A sum of squares for free fermions on an open chain of seven sites

The c are fermion operators, and n = c†c. There are N particles. Enclose the lowest eigenvalue E₀ of
  (a) H = −3n₁ − n₂ − n₆ − 3n₇ − (3c†₁c₂ + 3c†₂c₃ + 3c†₃c₄ + 3c†₄c₅ + 3c†₅c₆ + 3c†₆c₇ + h.c.); N = 2
  (b) H = n₃ + n₄ + n₅ − (c†₁c₂ + c†₂c₃ + c†₃c₄ + c†₄c₅ + c†₅c₆ + c†₆c₇ + h.c.); N = 4

Bounds are rounded outwards (lower ones down, upper ones up). Unless stated otherwise, percentages come from the rounded numbers as printed.

(a) The aim is to write the energy as a constant plus squares A†A, whose means cannot be negative. H is unchanged by complex conjugation and the site permutation (1 7)(2 6)(3 5). Average the ground state over the group that these generate, and write ≃ between operators that then have equal means. Then H ≃ −6n₁ − 2n₂ − 12c†₁c₂ − 12c†₂c₃ − 12c†₃c₄. Take
  A₁ = c₄ − 5c₅ + 8c₆ − 5c₇
    A₁†A₁ = n₄ + 25n₅ + 64n₆ + 25n₇ − (5c†₄c₅ − 8c†₄c₆ + 5c†₄c₇ + 40c†₅c₆ − 25c†₅c₇ + 40c†₆c₇ + h.c.) ≃ 25n₁ + 64n₂ + 25n₃ + n₄ − 80c†₁c₂ + 50c†₁c₃ − 10c†₁c₄ − 80c†₂c₃ + 16c†₂c₄ − 10c†₃c₄
  A₂ = 6c₄ − 7c₅ + 2c₇
    A₂†A₂ = 36n₄ + 49n₅ + 4n₇ − (42c†₄c₅ − 12c†₄c₇ + 14c†₅c₇ + h.c.) ≃ 4n₁ + 49n₃ + 36n₄ − 28c†₁c₃ + 24c†₁c₄ − 84c†₃c₄
  A₃ = 4c†₄ + 6c†₅ + 8c†₆ + 7c†₇
    A₃†A₃ = 165 − 16n₄ − 36n₅ − 64n₆ − 49n₇ − (24c†₄c₅ + 32c†₄c₆ + 28c†₄c₇ + 48c†₅c₆ + 42c†₅c₇ + 56c†₆c₇ + h.c.) ≃ 165 − 49n₁ − 64n₂ − 36n₃ − 16n₄ − 112c†₁c₂ − 84c†₁c₃ − 56c†₁c₄ − 96c†₂c₃ − 64c†₂c₄ − 48c†₃c₄
  (Σn − 2) ≃ −2 + 2n₁ + 2n₂ + 2n₃ + n₄, whose mean is 0
Let W = 4A₁†A₁ + 4A₂†A₂ + A₃†A₃ − 132(Σn − 2), and compare it with the energy term by term:
operator | coefficient in W | in 36H
c†₁c₂ | 4·(−80) − 112 = −432 | −432
c†₂c₃ | 4·(−80) − 96 = −416 | −432
c†₃c₄ | 4·(−10) + 4·(−84) − 48 = −424 | −432
n₁ | 4·25 + 4·4 − 49 − 132·2 = −197 | −216
n₂ | 4·64 − 64 − 132·2 = −72 | −72
n₄ | 4 + 4·36 − 16 − 132 = 0 | 0
c†₂c₄ | 4·16 − 64 = 0 | 0
c†₁c₄ | 4·(−10) + 4·24 − 56 = 0 | 0
n₃ | 4·25 + 4·49 − 36 − 132·2 = −4 | 0
c†₁c₃ | 4·50 + 4·(−28) − 84 = 4 | 0
1 | 165 − 132·(−2) = 429 | 0
So 36H ≃ W − 429 − 19n₁ + 4n₃ − 4c†₁c₃ − 16c†₂c₃ − 8c†₃c₄. As ⟨W⟩ ≥ 0 and products of n's have means in [0, 1] and the other terms in [−½, ½], E₀ ≥ (−429 − 19 − 2 − 8 − 4)/36 = −77/6 ≥ −12.8334.

For an upper bound, fill the orthogonal orbitals (3, 3, 2, 1, 0, −1, −1) and (0, 1, 1, 1, 2, 3, 3). Then γᵢⱼ = ⟨c†ᵢcⱼ⟩ is the sum of vᵢvⱼ/|v|² over the orbitals v, so γ₁₁ = γ₁₂ = 9/25, γ₂₂ = γ₆₆ = γ₇₇ = γ₆₇ = 2/5, γ₃₃ = 1/5, γ₄₄ = γ₄₅ = 2/25, γ₅₅ = 4/25, γ₂₃ = 7/25, γ₃₄ = 3/25, γ₅₆ = 6/25. This gives −6·(9/25) − 6·(7/25) − 6·(3/25) − 6·(2/25) − 6·(6/25) − 6·(2/5) = −222/25 from the hopping and −3·(9/25) − 5·(2/5) = −77/25 from the site terms. So ⟨H⟩ = −11.96.

Hence −12.8334 ≤ E₀ ≤ −11.96, a gap of 9.8% of the energy that the trial state gains by hopping (8.88). Numerically (uncertified) E₀ ≈ −12.1001, so the lower bound has 84% of the slack. Of the unrounded lower bound's slack in the ground state, in shares rounded to add up, the squares in turn hold under 1%, 8%, 14%, and the leftover terms 78%.

(b) Average as before. Then H ≃ 2n₃ + n₄ − 4c†₁c₂ − 4c†₂c₃ − 4c†₃c₄. Take
  A₁ = 2c₁ − 5c₂ + 7c₃ − 7c₄
    A₁†A₁ = 4n₁ + 25n₂ + 49n₃ + 49n₄ − (10c†₁c₂ − 14c†₁c₃ + 14c†₁c₄ + 35c†₂c₃ − 35c†₂c₄ + 49c†₃c₄ + h.c.) ≃ 4n₁ + 25n₂ + 49n₃ + 49n₄ − 20c†₁c₂ + 28c†₁c₃ − 28c†₁c₄ − 70c†₂c₃ + 70c†₂c₄ − 98c†₃c₄
  A₂ = c†₄ + c†₅ + c†₆
    A₂†A₂ = 3 − n₄ − n₅ − n₆ − (c†₄c₅ + c†₄c₆ + c†₅c₆ + h.c.) ≃ 3 − n₂ − n₃ − n₄ − 2c†₂c₃ − 2c†₂c₄ − 2c†₃c₄
  A₃ = 7c†₁ + 6c†₂ + c†₃ − c†₄
    A₃†A₃ = 87 − 49n₁ − 36n₂ − n₃ − n₄ − (42c†₁c₂ + 7c†₁c₃ − 7c†₁c₄ + 6c†₂c₃ − 6c†₂c₄ − c†₃c₄ + h.c.) ≃ 87 − 49n₁ − 36n₂ − n₃ − n₄ − 84c†₁c₂ − 14c†₁c₃ + 14c†₁c₄ − 12c†₂c₃ + 12c†₂c₄ + 2c†₃c₄
  (Σn − 4) ≃ −4 + 2n₁ + 2n₂ + 2n₃ + n₄, whose mean is 0
Let W = A₁†A₁ + 47A₂†A₂ + 2A₃†A₃ + 47(Σn − 4):
operator | in W | in 48H
c†₁c₂ | −20 + 2·(−84) = −188 | −192
c†₂c₃ | −70 + 47·(−2) + 2·(−12) = −188 | −192
c†₃c₄ | −98 + 47·(−2) + 2·2 = −188 | −192
n₃ | 49 + 47·(−1) + 2·(−1) + 47·2 = 94 | 96
n₄ | 49 + 47·(−1) + 2·(−1) + 47 = 47 | 48
n₁ | 4 + 2·(−49) + 47·2 = 0 | 0
c†₁c₃ | 28 + 2·(−14) = 0 | 0
c†₁c₄ | −28 + 2·14 = 0 | 0
n₂ | 25 + 47·(−1) + 2·(−36) + 47·2 = 0 | 0
c†₂c₄ | 70 + 47·(−2) + 2·12 = 0 | 0
1 | 47·3 + 2·87 + 47·(−4) = 127 | 0
So 48H ≃ W − 127 + 2n₃ + n₄ − 4c†₁c₂ − 4c†₂c₃ − 4c†₃c₄. Thus E₀ ≥ (−127 − 2 − 2 − 2)/48 = −133/48 ≥ −2.7709.

For an upper bound, take the product (unnormalized; a ket lists its sites' occupations, and its own creation operators stand in the order of those sites):
  5|110⟩ + 4|101⟩ + 2|011⟩ on sites 1, 2 and 3, with ⟨c†₁c₂⟩ = 8/45, ⟨c†₂c₃⟩ = ⟨n₃⟩ = 4/9
  |1100⟩ + 3|1010⟩ + 3|1001⟩ + 3|0110⟩ + 4|0101⟩ + 3|0011⟩ on sites 4, 5, 6 and 7, with ⟨c†₄c₅⟩ = ⟨c†₆c₇⟩ = 21/53, ⟨c†₅c₆⟩ = 15/53, ⟨n₄⟩ = 19/53, ⟨n₅⟩ = 26/53
The blocks are created one after another. Between two of them, hopping has mean 0, and densities are independent. This gives −2·(8/45) − 2·(4/9) − 4·(21/53) − 2·(15/53) = −8098/2385 from the hopping and 4/9 + 19/53 + 26/53 = 617/477 from the site terms. So ⟨H⟩ = −557/265 ≤ −2.1018.

Hence −2.7709 ≤ E₀ ≤ −2.1018, a gap of 20% of the energy that the trial state gains by hopping (3.395). Numerically E₀ ≈ −2.4530, so the upper bound has 52% of the slack. The squares hold 36%, 37%, 4%, and the leftover terms 23%.